How a Zeeman field on F polarizes the rest of oxygen difluoride

Oxygen difluoride, OF₂, lies in the yz plane, with z pointing from O along the bisector of its two equal bonds. It has O–F = 1.40 Å and ∠FOF = 104°. Ĥ is the Coulomb Hamiltonian of 20 electrons (6 more are frozen) in 12 orbitals: 3a₁² 2b₂² 4a₁² 1b₁² 5a₁² 3b₂² 1a₂² 4b₂² 6a₁² 2b₁² of Hartree–Fock (RHF) in cc-pVDZ, and the 2 virtual combinations closest to the STO-3G space. Its rounded integrals define a finite-basis problem, not the continuum one. Energies are in Eh, with totals counted from E(RHF) = −273.464 Eh. The Fock levels are 3a₁ −1.761 (69% on F), 2b₂ −1.642 (94% on F), 4a₁ −1.287 (60% on O), 1b₁ −0.819 (59% on F), 5a₁ −0.801 (74% on F), 3b₂ −0.799 (69% on F), 1a₂ −0.721 (100% on F), 4b₂ −0.677 (96% on F), 6a₁ −0.649 (65% on F), 2b₁ −0.578 (60% on O), 7a₁ 0.188 (51% on F) and 5b₂ 0.235 (59% on O). Percentages are uncertified weights of orbitals on sets of like atoms and, below, of vectors in excitations i → a of the RHF determinant (only the largest are listed).

ψ is the lowest of 480 ¹A₁ states (in C₂v), with energy E₀. Let O_b be the valence spin S_z on atom b, in Löwdin-orthogonalized projections of the valence STO-3G functions. Adding −εO_a to Ĥ, where a is one of the F atoms, changes ⟨O_b⟩ by εR_b to first order. Bound R_b, first when b is one of the F atoms, 2 bonds away. Bounds are rounded outwards. Widths are taken from the printed bounds; other table entries, intermediate steps and diagnostics use unrounded values.

As an exception, the self-response's ratio to the uncoupled one comes from the printed numbers. Its range is rounded outwards.

R_b = 2⟨f|K⁻¹|g⟩, where K = Ĥ − E₀, and f and g are O_aψ and O_bψ, both triplets. An untimed diagonalization, then verified, supplies ψ and the gap in K ⪰ Δ for each symmetry in which f has a part:
symmetry | states | lowest state | Δ | f consists of | ‖f‖ | ‖g‖ | ⟨f, g⟩
³A₁ | 536 | 73% 6a₁ → 7a₁ | 0.274 | 36% 3b₂ → 5b₂ and 20% 6a₁ → 7a₁ | 0.2909 | 0.2909 | 0.0846
³B₂ | 556 | 59% 4b₂ → 7a₁ | 0.278 | 29% 6a₁ → 5b₂ and 24% 3b₂ → 7a₁ | 0.3026 | 0.3026 | −0.0915

For any x and y, with residuals r = f − Kx and s = g − Ky, J = ⟨f, y⟩ + ⟨x, s⟩ is off by ⟨r|K⁻¹|s⟩. As ‖2K⁻¹ − 1/Δ‖ ≤ 1/Δ, R_b lies in 2J + (⟨r, s⟩ ± ‖r‖‖s‖)/Δ, summed over symmetries (Barnsley–Robinson). With x = y = 0 this is (0.08461 ± 0.2909×0.2909)/0.274 + (−0.09154 ± 0.3026×0.3026)/0.278 ≈ [−0.66, 0.62]. Taking x = f/ω, with f's mean excitation energy ω = 0.463 and 0.431, and y likewise, gives −0.0595 + (0.03984 ± 0.1996×0.1996)/0.274 + (−0.04686 ± 0.2165×0.2165)/0.278 ≈ [−0.40, 0.24]. Later rows make J stationary in larger spaces: the span of O_cψ over all atoms c, or excitations of the determinant. Widths are relative to the uncertified R_b = −0.0637.
x and y | dimension | ms | 2J | centre shift | ± | R_b | relative width | R_a
x = y = 0 | 0 | 2 | 0 | −0.02 | 0.638 | [−0.66, 0.62] | 2010% | [0.00, 1.28]
x ∝ f, y ∝ g | 2 | 3 | −0.06 | −0.023 | 0.314 | [−0.40, 0.24] | 1000% | [0.78, 1.42]
span of all O_cψ | 2 | 3 | −0.06 | −0.023 | 0.314 | [−0.40, 0.24] | 1000% | [0.78, 1.42]
singles | 14 | 9 | −0.033 | −0.053 | 0.598 | [−0.69, 0.52] | 1900% | [0.75, 1.96]
up to doubles | 144 | 9 | −0.064 | −0.006 | 0.509 | [−0.58, 0.44] | 1600% | [0.81, 1.83]
up to triples | 606 | 13 | −0.0628 | −0.0038 | 0.0138 | [−0.081, −0.052] | 46% | [0.985, 1.014]

The 2 vectors made from the correlated ψ give an interval 1.6 times narrower than the 144 excitations of the determinant.

For all atoms, beside the uncertified sum over uncoupled RHF orbitals:
b | bonds from F | ⟨f, g⟩ | uncoupled | x ∝ f, y ∝ g | span of all O_cψ | up to triples | first of all the trial spaces to fix the sign
F | 0 | 0.1761 | 0.247 | [0.78, 1.42] | [0.78, 1.42] | [0.985, 1.014] | x ∝ f, y ∝ g
O | 1 | −0.1692 | −0.226 | [−1.32, −0.73] | [−1.32, −0.73] | [−0.943, −0.922] | x ∝ f, y ∝ g
F | 2 | −0.0069 | −0.020 | [−0.40, 0.24] | [−0.40, 0.24] | [−0.081, −0.052] | up to triples

Alternation of the sign with the number of bonds provably fails at the F 2 bonds away. By the best bounds on R_a, the self-response is 3.98 to 4.11 times the uncoupled one.